Enclosing the natural occupation numbers of glyoxylic acid

Glyoxylic acid, C₂H₂O₃, has the SMILES O=CC(=O)O, whose order numbers its heavy atoms. It is held planar, with these (y, z) in Å: O1 (−0.11, 1.95), C2 (0.57, 0.96), C3 (0.01, −0.47), O4 (0.75, −1.44), O5 (−1.32, −0.51), H on C2 (1.68, 0.97), H on O5 (−1.58, −1.45). Ĥ is the Coulomb Hamiltonian of 8 electrons (30 more are frozen) in 8 orbitals: 2a″² 15a′² 3a″² 16a′² of Hartree–Fock (RHF) in cc-pVDZ, and the span of their 4 most occupied MP2 natural virtuals. Its rounded integrals define a finite-basis problem, not the continuum one. Energies are in mEh, with totals counted from E(RHF) = −301.506 Eh. The Fock levels are 2a″ −555 (55% on O1), 15a′ −520 (55% on O4), 3a″ −499 (55% on O4), 16a′ −448 (43% on O1), 4a″ 202 (35% on C2), 5a″ 441 (41% on C3), 17a′ 817 and 18a′ 911. Percentages are uncertified weights of orbitals on atoms and, below, of vectors in excitations i → a of the RHF determinant (only the largest are listed).

ψ is the lowest of 900 ¹A′ states (in Cs), and n₁ ≥ … ≥ n₈ are the eigenvalues of its spin-summed one-electron density matrix. Given sharp floors L under its energy and β under the next level, bound them from the energies E and occupations of trial states φ: the normalized Møller–Plesset wavefunctions through a given order. Bounds are rounded outwards. Widths are taken from the printed bounds; other table entries, intermediate steps and diagnostics use unrounded values.

As an exception, sums of occupations come from their rounded bounds. The margin (±) from Weyl's inequality is rounded up.

The second ¹A′ level (77% 3a″ → 4a″), rounded down, is β = 383. A verified Cholesky factorization of Ĥ − β plus a rank-one term proves that only ψ lies below it (this step needs the whole matrix, and is not timed below). A converged Temple bound gives L ≈ −90.4454. By Eckart, the angle between φ and ψ has sin²θ ≤ (E − L)/(β − L). Half of any orbital's occupation is a probability, sin²α, and no measurement separates two states by more than their angle, so α moves by at most θ. By min–max this holds for each n_k.

Order 2 lies 0.99295 above L, so θ ≤ arcsin √(0.99295/473.445) ≈ 0.04582. Its n₅ = 0.0496 has α = 0.1582, so ψ's lies between 2 sin²(0.1582 − θ) and 2 sin²(0.1582 + θ), in [0.025, 0.083]. Its n₄ = 1.9527 has α = 1.4164, so ψ's lies between 2 sin²(1.4164 − θ) and 2 sin²(1.4164 + θ), in [1.920, 1.977]. Weyl's inequality with the trace distance gives only n₅ = 0.0496 ± 0.0916, which does not even prove it positive. The last column divides by the uncertified true n₅ = 0.0616.
φ | dimension | ms to find φ | E − L | θ ≤ | true θ (uncertified) | n₄ of φ | of ψ | n₅ of φ | of ψ | width/n₅
RHF | 1 | <0.1 | 90.4 | 0.453 | 0.24 | 2 | [1.617, 2] | 0 | [0, 0.383] | 6.2
order 1 | 81 | 0.8 | 6.87 | 0.121 | 0.074 | 1.9699 | [1.883, 2] | 0.0316 | [0, 0.120] | 1.9
order 2 | 611 | 1 | 0.993 | 0.0459 | 0.029 | 1.9527 | [1.920, 1.977] | 0.0496 | [0.025, 0.083] | 0.94
order 3 | 891 | 2 | 0.156 | 0.0182 | 0.011 | 1.9459 | [1.933, 1.957] | 0.0570 | [0.045, 0.070] | 0.41
order 4 | 900 | 2 | 0.0249 | 0.00725 | 0.0046 | 1.9432 | [1.9382, 1.9480] | 0.0598 | [0.0549, 0.0649] | 0.16
order 6 | 900 | 3 | 0.000660 | 0.00119 | 0.00077 | 1.9417 | [1.9409, 1.9426] | 0.0614 | [0.0605, 0.0623] | 0.029

With order 6's θ ≤ 0.00119:
occupation | φ's natural orbital | in φ | α | in ψ
n₁ | 50% 15a′ | 1.9868 | 1.4894 | [1.98640, 1.98717]
n₂ | 50% 15a′ | 1.9831 | 1.4786 | [1.98262, 1.98349]
n₃ | 76% 3a″ | 1.9692 | 1.4463 | [1.9685, 1.9698]
n₄ | 76% 2a″ | 1.9417 | 1.3993 | [1.9409, 1.9426]
n₅ | 96% 4a″ | 0.0614 | 0.1761 | [0.0605, 0.0623]
n₆ | 96% 5a″ | 0.0289 | 0.1206 | [0.0283, 0.0296]
n₇ | 91% 17a′ | 0.0169 | 0.0919 | [0.01643, 0.01730]
n₈ | 91% 18a′ | 0.0120 | 0.0777 | [0.01168, 0.01242]

The weak occupations, from n₅ on, add up to [0.1169, 0.1217], while 8 less the others gives [0.1169, 0.1216]. Between 0.02 and 1.98, a common rule for choosing active orbitals, lie n₃ to n₆, and provably no others. Lowering L by 0.1 would widen n₅ to [0.051, 0.072], by 1 to [0.033, 0.097] and by 10 to [0.002, 0.199].

Varying C3–O4 (moving its two sides rigidly), with new orbitals, order 6 gives:
C3–O4 | E − L | β − L | θ ≤ | n₄ of φ | of ψ | n₅ of φ | of ψ
1.10 Å | 0.000517 | 523 | 0.000995 | 1.9409 (2a″) | [1.9402, 1.9416] | 0.0610 (4a″) | [0.0603, 0.0617]
1.22 Å | 0.000660 | 473 | 0.00119 | 1.9417 (2a″) | [1.9409, 1.9426] | 0.0614 (4a″) | [0.0605, 0.0623]
1.40 Å | 0.00132 | 402 | 0.00182 | 1.9358 (3a″) | [1.9345, 1.9371] | 0.0720 (4a″) | [0.0706, 0.0734]